Chiral 4-state clock chain, with J₁, J₂, D₁ and D₂

An infinite chain has angles φ that are multiples of 90°. The energy is the sum over i of w = J₁·cos(φᵢ − φᵢ₋₁) + J₂·cos(φᵢ − φᵢ₋₂) + D₁·cos(φᵢ − φᵢ₋₁ − 90°) + D₂·cos(φᵢ − φᵢ₋₂ − 90°). Bound the least energy per site, E₀, over all sequences, for (J₁, J₂, D₁, D₂) = (3, 2, 1, 2), (−2, −2, −5, −1) and (1, 1, −1, −2).

Only the turns φᵢ − φᵢ₋₁ matter. Write each as a digit, in units of 90°. A sequence is a walk v → v′ on 4 states, the last symbol, and w(x) is the cost of appending x. For any function u, u(v′) − u(v) telescopes, so E₀ ≥ min [w + u(v′) − u(v)] over all steps. Any cycle's mean cost is an upper bound, and the best u reaches the minimum mean cycle.

For (3, 2, 1, 2), no step is cheaper than appending 2 to 0, so E₀ ≥ −3 − 2 = −5. Let fₖ(v) = min [w + fₖ₋₁(v′)], with f₀ = 0, be the least cost of k steps from v.

v | w(0) | w(1) | w(2) | w(3) | f₁ | f₂ | f₃ | f₄
0 | 5 | 3 | −5 | −3 | −5 | −6 | −11 | −12
1 | 5 | −1 | −5 | 1 | −5 | −6 | −11 | −12
2 | 1 | −1 | −1 | 1 | −1 | −6 | −7 | −12
3 | 1 | 3 | −1 | −3 | −3 | −6 | −9 | −12

Cutting the walk into free pieces of k steps gives E₀ ≥ min fₖ/k = −5, −3, −11/3, −3. Karp's algorithm finds the cycle (3), which gives E₀ ≤ −3, leaving gaps of 25%, 0, 8.3%, 0. Gaps are relative to the full range of the energy per site, from the minimum to the maximum mean cycle, 8. Take u = min [fₖ + 3k] over k = 0 to 4. Then no excess Δ = w + u(v′) − u(v) + 3 is negative:

v | u | Δ(0) | Δ(1) | Δ(2) | Δ(3)
0 | −2 | 8 | 6 | 0 | 2
1 | −2 | 8 | 2 | 0 | 6
2 | 0 | 2 | 0 | 2 | 4
3 | 0 | 2 | 4 | 2 | 0

Δ vanishes along 3 → 3, which repeats (3), so E₀ = −J₂ − D₁ = −3. The only other such cycle, (12), shares no state with it, so there is no residual entropy. Now vary D₁ alone. As E₀ is concave, certificates at the crossings and limits (not shown) prove the whole table.

a ground state | E₀ | range
(1) | D₁ − 2 | D₁ ≤ −3
(12) | (D₁ − 7)/2 | −3 ≤ D₁ ≤ 1
(3) | −2 − D₁ | D₁ ≥ 1

For (−2, −2, −5, −1), no step is cheaper than appending 1 to 3, so E₀ ≥ −2 − 5 = −7.

v | w(0) | w(1) | w(2) | w(3) | f₁ | f₂ | f₃ | f₄
0 | −4 | −6 | 4 | 6 | −6 | −10 | −15 | −19
1 | −3 | −3 | 3 | 3 | −3 | −9 | −13 | −18
2 | 0 | −4 | 0 | 4 | −4 | −7 | −13 | −17
3 | −1 | −7 | 1 | 7 | −7 | −10 | −16 | −20

So E₀ ≥ min fₖ/k = −7, −5, −16/3, −5. Karp's algorithm finds the cycle (01), which gives E₀ ≤ −9/2, leaving gaps of 22%, 4.3%, 7.2%, 4.3%. Gaps are relative to the full range, 23/2. Take u = min [fₖ + (9/2)k] over k = 0 to 4. Then no excess Δ = w + u(v′) − u(v) + 9/2 is negative:

v | u | Δ(0) | Δ(1) | Δ(2) | Δ(3)
0 | −3/2 | 1/2 | 0 | 10 | 19/2
1 | 0 | 0 | 3/2 | 15/2 | 5
2 | 0 | 3 | 1/2 | 9/2 | 6
3 | −5/2 | 9/2 | 0 | 8 | 23/2

Δ vanishes along 1 → 0 → 1, which repeats (01), so E₀ = (J₁ + D₁ + 2D₂)/2 = −9/2. No other cycle ties. A cheapest fault, …(01) 001 (01)…, pays 1/2 on 0 → 0. Now vary D₁ alone.

a ground state | E₀ | range
(1) | 2 + D₁ | D₁ ≤ −8
(01) | (D₁ − 4)/2 | −8 ≤ D₁ ≤ −4
(0) | −4 | −4 ≤ D₁ ≤ 6
(3) | 2 − D₁ | D₁ ≥ 6

For (1, 1, −1, −2), no step is cheaper than appending 1 to 0, so E₀ ≥ −1 − 2 = −3.

v | w(0) | w(1) | w(2) | w(3) | f₁ | f₂ | f₃ | f₄
0 | 2 | −3 | −2 | 3 | −3 | −5 | −7 | −9
1 | −1 | −2 | 1 | 2 | −2 | −4 | −6 | −8
2 | 0 | 1 | 0 | −1 | −1 | −4 | −5 | −8
3 | 3 | 0 | −3 | 0 | −3 | −4 | −7 | −8

So E₀ ≥ min fₖ/k = −3, −5/2, −7/3, −9/4. Karp's algorithm finds the cycle (1), which gives E₀ ≤ −2, leaving gaps of 20%, 10%, 6.7%, 5.0%. Gaps are relative to the full range, 5. Take u = min [fₖ + 2k] over k = 0 to 4. Then no excess Δ = w + u(v′) − u(v) + 2 is negative:

v | u | Δ(0) | Δ(1) | Δ(2) | Δ(3)
0 | −1 | 4 | 0 | 1 | 5
1 | 0 | 0 | 0 | 3 | 3
2 | 0 | 1 | 3 | 2 | 0
3 | −1 | 5 | 3 | 0 | 2

Δ vanishes along 1 → 1, which repeats (1), so E₀ = D₁ − J₂ = −2. Other cycles, such as (01) and (23), have no excess either. In all, 5 steps on 4 states lie on such cycles. The largest eigenvalue of their adjacency matrix is the root 1.6180 of x² − x − 1, whose logarithm, 0.481, is the residual entropy per site. Now vary D₂ alone.

a ground state | E₀ | range
(01) | D₂ | D₂ ≤ −2
(1) | −2 | −2 ≤ D₂ ≤ 1
(12) | −1 − D₂ | D₂ ≥ 1